The lowest band of a two-dimensional electron in a reversing magnetic field

H = −∂²/∂x² + (−i∂/∂y − A(x))² + V(x) acts in the continuum plane. The field B = A′ is 2 for x < 0, −0.5 for 0 < x < 1, −2 for 1 < x < 2 and 1 for x > 2, and A(0) = 0. V is 0.5 for 0 < x < 1, and otherwise 0. Enclose E, the bottom of the spectrum.

Bounds are rounded outwards (lower ones down, upper ones up), and the least values of G and the parabolas' minima are rounded down. Gaps come from the printed numbers.

Here A = 2x, −½x, −2x + 1.5 and x − 4.5 in turn. For ψ = e^(iky)f(x), the potential for f is (A − k)² + V, with lowest level E(k). The commutator of the two velocities gives H ≥ B + V ≥ −2. Keeping some kinetic energy, H ≥ −0.9375∂²/∂x² + 0.25B + V, a potential with steps 0.5, 0.375, −0.5 and 0.25 whose spectrum starts above 0.178.

From above, take f = 5x − x² on 0 < x < 5, and 0 elsewhere.
x | ∫f² | ∫f′² | ∫Af² | ∫A²f²
0 to 1 | 181/30 | 49/3 | −53/24 | 73/84
1 to 2 | 811/30 | 13/3 | −879/20 | 22371/280
2 to 5 | 711/10 | 21 | −531/5 | 52767/280
The best k is ⟨A⟩ ≈ −1.46264, with energy 0.4000 + 2.5845 − 2.1393 + 0.0290 (the last from V), so E ≤ 0.875.

At k = −1.5, for any continuous F, expanding ∫(f′ + Ff)² ≥ 0 bounds E(k) by the least of G = F′ − F² + (A + 1.5)² + V.
x | F | G | least
below 0 | 0.18 + 0.8x | 3.0176 + 5.712x + 3.36x² | 0.590
0 to 0.25 | 0.18 − 1.72x | 0.9976 − 0.8808x − 2.7084x² | 0.608
0.25 to 0.5 | 0.04 − 1.16x | 1.5884 − 1.4072x − 1.0956x² | 0.610
0.5 to 0.75 | −0.2 − 0.68x | 2.03 − 1.772x − 0.2124x² | 0.581
0.75 to 1 | −0.5 − 0.28x | 2.22 − 1.78x + 0.1716x² | 0.611
1 to 1.25 | −1.5 + 0.72x | 7.47 − 9.84x + 3.4816x² | 0.610
1.25 to 1.5 | −1.6 + 0.8x | 7.24 − 9.44x + 3.36x² | 0.609
1.5 to 1.75 | −1.54 + 0.76x | 7.3884 − 9.6592x + 3.4224x² | 0.600
1.75 to 2 | −0.91 + 0.4x | 8.5719 − 11.272x + 3.84x² | 0.605
2 to 2.25 | −0.19 + 0.04x | 9.0039 − 5.9848x + 0.9984x² | 0.592
2.25 to 2.5 | −0.91 + 0.36x | 8.5319 − 5.3448x + 0.8704x² | 0.609
2.5 to 2.75 | −1.41 + 0.56x | 7.5719 − 4.4208x + 0.6864x² | 0.605
2.75 to 3 | −1.74 + 0.68x | 6.6524 − 3.6336x + 0.5376x² | 0.590
3 to 3.25 | −1.98 + 0.76x | 5.8396 − 2.9904x + 0.4224x² | 0.582
3.25 to 3.5 | −2.24 + 0.84x | 4.8224 − 2.2368x + 0.2944x² | 0.600
3.5 to 3.75 | −2.38 + 0.88x | 4.2156 − 1.8112x + 0.2256x² | 0.596
3.75 to 4 | −2.38 + 0.88x | 4.2156 − 1.8112x + 0.2256x² | 0.580
above 4 | −2.46 + 0.9x | 3.8484 − 1.572x + 0.19x² | 0.596
So E(−1.5) ≥ 0.580, against an uncertified estimate of 0.746.

Outside −6.5 ≤ k ≤ 4, |A − k| ≥ 4 for 0 ≤ x ≤ 2. Any zero of A − k then has 2.5 magnetic lengths of uniform field on each side. Cut out with Neumann ends, that oscillator starts above 0.98|B|, and the potential is higher everywhere else, so E(k) ≥ 0.98. In between, E(k) − k² is a minimum of functions linear in k, so it's concave and lies above its chords. Fine step potentials bound E(k) at each node:
k | E(k) ≥ | parabola below E back to the last node (rounded) | its minimum
−6.5 | 1.999 | – | –
−5.2 | 1.999 | k² + 11.7000k + 35.7990 | 1.576 at −5.85
−4 | 1.999 | k² + 9.2000k + 22.7990 | 1.639 at −4.60
−2.3 | 1.109 | k² + 5.7765k + 9.1049 | 0.762 at −2.89
−1.7 | 0.762 | k² + 3.4217k + 3.6888 | 0.761 at −1.71
−1.5 | 0.745 | k² + 3.1150k + 3.1675 | 0.741 at −1.56
−1.3 | 0.763 | k² + 2.8900k + 2.8300 | 0.741 at −1.45
−1 | 0.829 | k² + 2.5200k + 2.3490 | 0.761 at −1.26
−0.6 | 0.936 | k² + 1.8675k + 1.6965 | 0.824 at −0.93
0 | 0.998 | k² + 0.7033k + 0.9980 | 0.874 at −0.35
1 | 0.999 | k² − 0.9990k + 0.9980 | 0.748 at 0.50
1.8 | 0.999 | k² − 2.8000k + 2.7990 | 0.839 at 1.40
2.5 | 0.999 | k² − 4.3000k + 5.4990 | 0.876 at 2.15
3.2 | 0.999 | k² − 5.7000k + 8.9990 | 0.876 at 2.85
4 | 0.999 | k² − 7.2000k + 13.7990 | 0.839 at 3.60
The weakest stretch, −1.7 to −1.5, gives E ≥ 0.741.

Finite elements at k = −1.515 give E ≤ 0.74594. Adding nodes where the bound is weakest, with each E(k) bounded to five places:
nodes | weakest k | lower | gap/max abs(B) | seconds
2 | −1.20 | −27 | 14 | 0.8
4 | 1.48 | −5.4 | 3.1 | 1
7 | −0.04 | −0.09 | 0.42 | 2
11 | −1.54 | 0.53 | 0.11 | 3
16 | −1.45 | 0.7429 | 0.0015 | 5
18 | −1.53 | 0.74578 | 8.0e-5 | 6
With 18 nodes, the parabolas stay above the unrounded upper bound outside [−1.56, −1.45], so any minimizing k lies there.

At k = −1.515, ⟨x⟩ ≈ 2.46, ⟨(A − k)²⟩ ≈ 0.413 and E″ ≈ 0.89, and the regions hold 0.01409, 0.04887, 0.23788 and 0.69916 of the state (uncertified). The band dips at least 0.254 below the bulk Landau level 1.